Two-orbital bosons with pair exchange on the chain of linked squares at filling 1/2

Each site of the infinite chain of linked squares (rings ABAB, each joined to the next by a link between A sites) holds any number of bosons a and b, with n = n_a + n_b. An A site (1/2 of all) has 2 ring bonds and 1 link bond, and a B site has 2 ring bonds.
H = −Σ_ring K_ij − ¼ Σ_link K_ij + Σ u_i, with K_ij = a_i†a_j + b_i†b_j + h.c. and u = 7.2n(n − 1) − 1.2(a†² + b†²)(a² + b²).
Bound e, the lowest energy per site at mean density ⟨n⟩ = 1/2.

Bounds and percentage ranges are rounded outwards (lower ends down, upper ends up). Gaps and other percentages come from the printed numbers.

Anderson's bound writes H as a sum of overlapping cluster Hamiltonians h, each at least its lowest level. Single bonds need no chemical potential here. Each h conserves N = Σ n, so small N can be diagonalized (levels at or near the minimum are rounded down, to certified floors). For the tail of large N, h is bounded by a sum of one-site floors, since ±K_ij ≤ n_i + n_j, and (a†² + b†²)(a² + b²) ≤ n² gives u ≥ −7.2n + 6n².
A ring bond, from A to B, has h = −K₁₂ + (4/9)u₁ + ½u₂. For N = 0…2 the lowest levels are 0, −1.00001, −0.7579. For whole n the floor is (8/3)n² − 4.2n ≥ 5n − 116/15 on A and 3n² − 4.6n ≥ 5n − 7.2 on B, so h ≥ 5N − 224/15, which is at least 0.06666 from N = 3 on.
A link bond has h = −¼K₁₂ + (1/9)(u₁ + u₂). For N = 0…2 the lowest levels are 0, −0.25001, −0.1977. For whole n the floor is (2/3)n² − 1.05n ≥ n − 43/30 on each end, so h ≥ N − 43/15, which is at least 0.13333 from N = 3 on.
So e ≥ −1.00001 + 1/4 × (−0.25001) ≥ −1.0626.

For the star of bonds around an A site, let h be 0.98u + 0.72n at the centre, plus the mean of u + 0.81n − 2K over its 2 ring neighbours, plus 0.02u + 0.09n − 0.125K for its link neighbour. For N = 0…5 the lowest levels are 0, −0.8677, −0.8681, −0.7429, −0.4602, 0.0962, and none is below 0.8357 from there to N = 9. For whole n the floor is 5.88n² − 8.461n ≥ 1.4n − 3.981 on the centre, 3n² − 4.195n ≥ 1.4n − 2.595 on each of 2 tips and 0.12n² − 0.179n ≥ 1.4n − 5.173 on one tip, so h ≥ 1.4N − 14.344, which is at least −0.344 from N = 10 on. The stars add up to H with u replaced by u + 0.81n, so e ≥ −0.405 + 1/2 × (−0.8681) ≥ −0.8391.

Trial states bound e from above. The best Gutzwiller product of one-site states that was found has probabilities P(0), P(1), … ≈ 0.503, 0.487, 0.010, <0.001, … with a condensate amplitude of 0.59 on A, and 0.515, 0.477, 0.008, <0.001, … with a condensate amplitude of 0.58 on B. From its unrounded amplitudes, on-site energy 0.0996 and hopping −0.7328 give e ≤ −0.6332. Products of clusters of 2 sites, holding 1/2 of the ring bonds, give −0.6753. Matrix-product states of bond dimension 2, 4, 8 and 12 give −0.7325, −0.7852, −0.7949 and −0.7954.

In the table, a cluster's bonds first have equal weights within a class, each with its share of its ends. Then each u, n and bond gets its own weight. The chemical potential is optimized for every entry. Sectors up to the listed N (lower for a row's smaller clusters) are certified one by one, on symmetric states, which hold the lowest level by Perron–Frobenius. A double star is a bond and every bond that touches it. 'With all neighbours' adds every adjacent site, and all bonds among them. An asterisk means that the tail's floor is reached, so a higher N could do better. Gaps from the reweighted bounds to −0.7954 are relative to T = 0.862, the size of the hopping energy in the matrix-product state.
clusters | sites | N ≤ | states in the largest sector | e ≥ (equal) | e ≥ (reweighted) | gap | seconds
bonds | 2, 2 | 18 | 1330 | −1.0626 | −1.0626 | 31% | 1
pairs of adjacent bonds of one class + link bonds | 3, 3, 2 | 5 | 136 | −0.8627 | −0.8572 | 7.2% | 0.2
stars | 4, 3 | 9 | 6084 | −0.8410 | −0.8390* | 5.1% | 4
4-rings + link bonds | 4, 2 | 6 | 528 | −0.8562 | −0.8539 | 6.8% | 0.3
double stars | 5, 6 | 9 | 26520 | −0.8224 | −0.8074 | 1.4% | 16
bonds with all neighbours | 5, 6 | 9 | 26520 | −0.8136 | −0.8050 | 1.1% | 12
4-rings with all neighbours | 6 | 11 | 194684 | −0.8469* | −0.8035* | 0.94% | 260

For the 4-rings with all neighbours, leaving the weights of n or of u unoptimized gives −0.8037 or −0.8388. With all weights free, also making equivalent sites agree on every P(n) up to n = 4 gives −0.8019. Thus −0.8019 ≤ e ≤ −0.7954, and the Gutzwiller bound is too high by 18% to 20% of T.

With the hopping scaled by s, using reweighted stars:
s | e ≥ | Gutzwiller e ≤
1/4 | −0.1924 | −0.1390
1/2 | −0.3979 | −0.2910
3/4 | −0.6141 | −0.4559
5/4 | −1.0706 (limited by the tail) | −0.8218
3/2 | −1.3079 (limited by the tail) | −1.0206
2 | −1.7944 (limited by the tail) | −1.4426
As e is concave in s, the true hopping energy at s = 1 is at least (−1.7944 + 0.7954)/1 = −0.999 and at most (−0.7954 + 0.1924)/0.75 = −0.804.